Vibrational levels v = 0 to 5 of ⁸⁸Sr¹⁵N

The ²Π state of ⁸⁸Sr¹⁵N, not rotating and with electron spin ignored, is modelled in cm⁻¹ on the whole line by

H = −2.223 d²/dx² + V, V = 22300y² + 2300y³ − 2500y⁴ + 1600y⁵ + 2700y⁶, y = 1 − e⁻ˣ < 1.

Here x = 1.3(r − 2.227) for a bond length r in Å, and the reduced mass 12.814 u gives the kinetic coefficient K = 2.223. V was fitted to B3LYP/def2-TZVPP energies from 1.95 to 2.65 Å (rms error 0.6 cm⁻¹ about its unrounded minimum) and made to keep a single well outside that range; the rounded numbers define H.

Enclose the eigenvalues E₀ < … < E₅. Could a single Morse curve have these 6 levels? All claims are about this model, not about experiment.

Bounds, including derived ones and any figure marked "at least", are rounded outwards (lower ones down, upper ones up). Unless stated otherwise, widths and differences come from the printed numbers.

A lower bound on E₅ from a trial function needs one on E₆ first. The Morse curve M = 19260(y + 0.019)² − 48 lies under V, since V − M ≈ 41.05 − 731.9y + 3040y² + 2300y³ − 2500y⁴ + 1600y⁵ + 2700y⁶ is never negative for y ≤ 1 (Sturm's theorem). Its levels, 421.6985(v + ½) − 2.223(v + ½)² − 48, are lower bounds by the min–max principle: E₀ ≥ 162.2, E₁ ≥ 579.5, E₂ ≥ 992.3, E₃ ≥ 1400.7, E₄ ≥ 1804.6, E₅ ≥ 2204.0 and E₆ ≥ 2599.1.

As trial functions take φ_v = exp(−(99.56 − v)x − 99.7e⁻ˣ) L_v^(199.12 − 2v)(199.4e⁻ˣ), with L a Laguerre polynomial. They are the eigenfunctions of a Morse curve close to 22097(y + 0.00361)², and their mean energies ε and variances σ² are rational. Kato's inequalities, ε − σ²/(β − ε) ≤ E_v ≤ ε + σ²/(ε − α) for E_(v−1) ≤ α < ε < β ≤ E_(v+1), pass each level's best bound so far to its neighbour. Going down, the first step is 2381.521 − 429.4/(2599.1 − 2381.521) for E₅. Going up from E₀ ≤ 222.13, the first step is 662.709 + 172.3/440.579 for E₁.

v | ε | σ² | lower | upper
0 | 222.129 | 82.89 | 221.94 | 222.13
1 | 662.709 | 172.3 | 662.31 | 663.10
2 | 1098.877 | 164.9 | 1098.49 | 1099.26
3 | 1530.696 | 148.1 | 1530.34 | 1531.04
4 | 1958.225 | 208.1 | 1957.73 | 1958.72
5 | 2381.521 | 429.4 | 2379.54 | 2382.54

Lehmann's method uses all functions at once: if (H − λ)(H − 2599.1) is negative on a j-dimensional space, at least j levels lie between λ and 2599.1, and as at most 6 lie below that, E_(6−j) > λ. Take exp(−(94.56 + k)x − 99.7e⁻ˣ) for k = 0, …, N − 1, which span φ₀ to φ₅ at N = 6. With Ritz values from above, the widths, in parts per million of the fundamental (440.7 cm⁻¹), are as follows. The first row is the table above, and the others are taken before rounding. Only the first row's time includes optimizing the exponents.

functions | E₀ | E₁ | E₂ | E₃ | E₄ | E₅ | time
one each | 430 | 1800 | 1700 | 1600 | 2200 | 6800 | 700 ms
N = 6 | 0.021 | 1.2 | 26 | 190 | 620 | 3900 | 6 ms
N = 10 | <0.001 | <0.001 | <0.001 | 0.0066 | 0.12 | 5.6 | 9 ms
N = 14 | <0.001 | <0.001 | <0.001 | <0.001 | <0.001 | <0.001 | 10 ms

Combining the same 6 functions divides the width by 20000 for E₀, and by 1.7 for E₅. For v = 2 and 3, ε is provably below E_v (by up to 0.049), so the mean alone would have been a false upper bound. The best of these enclosures for ⁸⁸Sr¹⁵N, rounded outwards, are:

v | E_v | E_v − 2E_(v−1) + E_(v−2)
0 | [221.95134, 221.95135] | –
1 | [662.69210, 662.69211] | –
2 | [1098.92581, 1098.92582] | [−4.50707, −4.50703]
3 | [1530.70913, 1530.70914] | [−4.45041, −4.45037]
4 | [1958.09731, 1958.09732] | [−4.39516, −4.39512]
5 | [2381.14415, 2381.14416] | [−4.34136, −4.34132]

A Morse spectrum has equal second differences, so these levels are not one. Extrapolating it from the lowest three gives 10E₂ − 15E₁ + 6E₀ for v = 5. That lies in [2380.58449, 2380.58480], and is too low by at least 0.55 cm⁻¹.

Gaps and ratios use the printed bounds unless stated. Intermediate decimals and uncertified values are each rounded from full precision.